Sharing out the kinetic energy in H₅⁴⁺ as a piece of the triangular lattice

Nuclei 1–5, each of charge 1, are fixed in the xy plane at (0,0), (1,1), (3,1), (4,2) and (5,1), with x in units of 0.6 and y in units of 0.6√3. An electron in ℝ³, at distances r₁, …, r₅ from them, has H = −½Δ − 1/r₁ − … − 1/r₅ in atomic units. How well do fragments of fewer than 5 nuclei bound its ground energy E from below?

Bounds are rounded outwards (lower ones down, upper ones up). Gaps, and the percentages of them closed, come from the printed bounds.

The point group is Cs, and no two sites are equivalent. The distances are
site | to 1 | to 2 | to 3 | to 4 | to 5
1 | 0 | 1.2 | 2.08 | 3.17 | 3.17
2 | 1.2 | 0 | 1.2 | 2.08 | 2.4
3 | 2.08 | 1.2 | 0 | 1.2 | 1.2
4 | 3.17 | 2.08 | 1.2 | 0 | 1.2
5 | 3.17 | 2.4 | 1.2 | 1.2 | 0

If H is an average of Hamiltonians with charges on fewer sites, E is at least the average of their ground energies, since H's ground state is a trial state for each of these fragments. Single atoms do best with charge 5 each and the weights 1/5, 1/5, 1/5, 1/5 and 1/5, which gives E ≥ −12.5. For more sites, a search with linear programs picks weights, and charges in steps of 0.5. Beyond pairs it skips some sets of sites, favouring the most spread out. Pairs are certified in spheroidal coordinates, larger fragments by Birman–Schwinger.

With nearest-neighbour pairs:
−½Δ − 2.5/r₁ − 2.5/r₂ (sites 1.2 apart) ≥ −5.694, weight 2/5
−½Δ − 2.5/r₃ − 2.5/r₄ (sites 1.2 apart) ≥ −5.694, weight 1/5
−½Δ − 2.5/r₃ − 2.5/r₅ (sites 1.2 apart) ≥ −5.694, weight 1/5
−½Δ − 2.5/r₄ − 2.5/r₅ (sites 1.2 apart) ≥ −5.694, weight 1/5
The charges add up: (2/5)(2.5) = 1 on {1}; (2/5)(2.5) = 1 on {2}; (1/5)(2.5) + (1/5)(2.5) = 1 on {3}; (1/5)(2.5) + (1/5)(2.5) = 1 on {4}; (1/5)(2.5) + (1/5)(2.5) = 1 on {5}. So E ≥ −(2/5)(5.694) − (1/5)(5.694) − (1/5)(5.694) − (1/5)(5.694) ≥ −5.694.

With all pairs:
−½Δ − 2.5/r₁ − 2.5/r₃ (sites 2.08 apart) ≥ −4.462, weight 1/5
−½Δ − 2.5/r₁ − 2.5/r₄ (sites 3.17 apart) ≥ −3.930, weight 1/5
−½Δ − 2.5/r₂ − 2.5/r₅ (sites 2.4 apart) ≥ −4.242, weight 2/5
−½Δ − 2.5/r₃ − 2.5/r₄ (sites 1.2 apart) ≥ −5.694, weight 1/5
The charges add up: (1/5)(2.5) + (1/5)(2.5) = 1 on {1}; (2/5)(2.5) = 1 on {2}; (1/5)(2.5) + (1/5)(2.5) = 1 on {3}; (1/5)(2.5) + (1/5)(2.5) = 1 on {4}; (2/5)(2.5) = 1 on {5}. So E ≥ −(1/5)(4.462) − (1/5)(3.930) − (2/5)(4.242) − (1/5)(5.694) ≥ −4.514.

With triples:
−½Δ − 2/r₁ − 1.5/r₃ − 1.5/r₄ (sites 2.08, 3.17, 1.2 apart) ≥ −3.468, weight 5/12
−½Δ − 2/r₁ − 1.5/r₃ − 1.5/r₅ (sites 2.08, 3.17, 1.2 apart) ≥ −3.468, weight 1/12
−½Δ − 2/r₂ − 1/r₃ − 2/r₅ (sites 1.2, 2.4, 1.2 apart) ≥ −3.981, weight 1/4
−½Δ − 2/r₂ − 1.5/r₄ − 1.5/r₅ (sites 2.08, 2.4, 1.2 apart) ≥ −3.631, weight 1/4
The charges add up: (5/12)(2) + (1/12)(2) = 1 on {1}; (1/4)(2) + (1/4)(2) = 1 on {2}; (5/12)(1.5) + (1/12)(1.5) + (1/4)(1) = 1 on {3}; (5/12)(1.5) + (1/4)(1.5) = 1 on {4}; (1/12)(1.5) + (1/4)(2) + (1/4)(1.5) = 1 on {5}. So E ≥ −(5/12)(3.468) − (1/12)(3.468) − (1/4)(3.981) − (1/4)(3.631) ≥ −3.637.

With quadruples:
−½Δ − 1/r₁ − 1/r₂ − 1/r₃ − 1.5/r₄ (sites 1.2, 2.08, 3.17, 1.2, 2.08, 1.2 apart) ≥ −3.083, weight 1/9
−½Δ − 1/r₁ − 1/r₂ − 1.5/r₃ − 1.5/r₄ ≥ −3.763, weight 1/9
−½Δ − 0.5/r₁ − 1.5/r₂ − 1/r₃ − 1.5/r₅ (sites 1.2, 2.08, 3.17, 1.2, 2.4, 1.2 apart) ≥ −3.220, weight 2/9
−½Δ − 2/r₁ − 1.5/r₃ − 1/r₄ − 1/r₅ (sites 2.08, 3.17, 3.17, 1.2, 1.2, 1.2 apart) ≥ −3.798, weight 1/3
−½Δ − 2/r₂ − 1.5/r₄ − 1.5/r₅ (sites 2.08, 2.4, 1.2 apart) ≥ −3.631, weight 2/9
The charges add up: (1/9)(1) + (1/9)(1) + (2/9)(0.5) + (1/3)(2) = 1 on {1}; (1/9)(1) + (1/9)(1) + (2/9)(1.5) + (2/9)(2) = 1 on {2}; (1/9)(1) + (1/9)(1.5) + (2/9)(1) + (1/3)(1.5) = 1 on {3}; (1/9)(1.5) + (1/9)(1.5) + (1/3)(1) + (2/9)(1.5) = 1 on {4}; (2/9)(1.5) + (1/3)(1) + (2/9)(1.5) = 1 on {5}. So E ≥ −(1/9)(3.083) − (1/9)(3.763) − (2/9)(3.220) − (1/3)(3.798) − (2/9)(3.631) ≥ −3.550.

All 5 nuclei together, with 10 Sturmian shells each, give −3.3607 ≤ E ≤ −3.3541 in 1.4 s. Gaps are measured from −3.3541.
fragments | site sets tried | lower | gap/(−E) | previous gap closed | added time
atoms | 5 | −12.5 | 273% | – | –
nearest-neighbour pairs | 5 | −5.694 | 70% | 74% | 90 ms
all pairs | 10 | −4.514 | 35% | 50% | 0.2 s
triples | 7 | −3.637 | 8.4% | 76% | 15 s
quadruples | 4 | −3.550 | 5.8% | 31% | 18 s

By weight, the chosen pairs are 2.25 apart, against 1.89 over all 10 pairs. Searching again without one pair takes −4.514 to −4.698 for {1,3}, −4.602 for {2,5}, −4.558 for {1,4} and −4.558 for {3,4}. The pair bound lets each fragment choose its own state, with these uncertified moments:
state | ⟨−½Δ⟩ | ⟨1/r⟩ at 1 | ⟨1/r⟩ at 2 | ⟨1/r⟩ at 3 | ⟨1/r⟩ at 4 | ⟨1/r⟩ at 5
{1,3}, charges 2.5, 2.5 | 2.78 | 1.45 | – | 1.45 | – | –
{1,4}, charges 2.5, 2.5 | 3.04 | 1.39 | – | – | 1.39 | –
{2,5}, charges 2.5, 2.5 | 2.87 | – | 1.42 | – | – | 1.42
{3,4}, charges 2.5, 2.5 | 2.97 | – | – | 1.73 | 1.73 | –
all 5 | 1.1 | 0.494 | 0.835 | 1.30 | 0.927 | 0.874
On average they pay 2.91 of kinetic energy for 7.42 of attraction, where the real state pays 1.1 for 4.5.

The nuclei repel by at least 6.175, so the −5.694 from nearest-neighbour pairs, unlike the atoms' bound, puts this geometry above −0.5, the energy of hydrogen and 4 distant bare nuclei.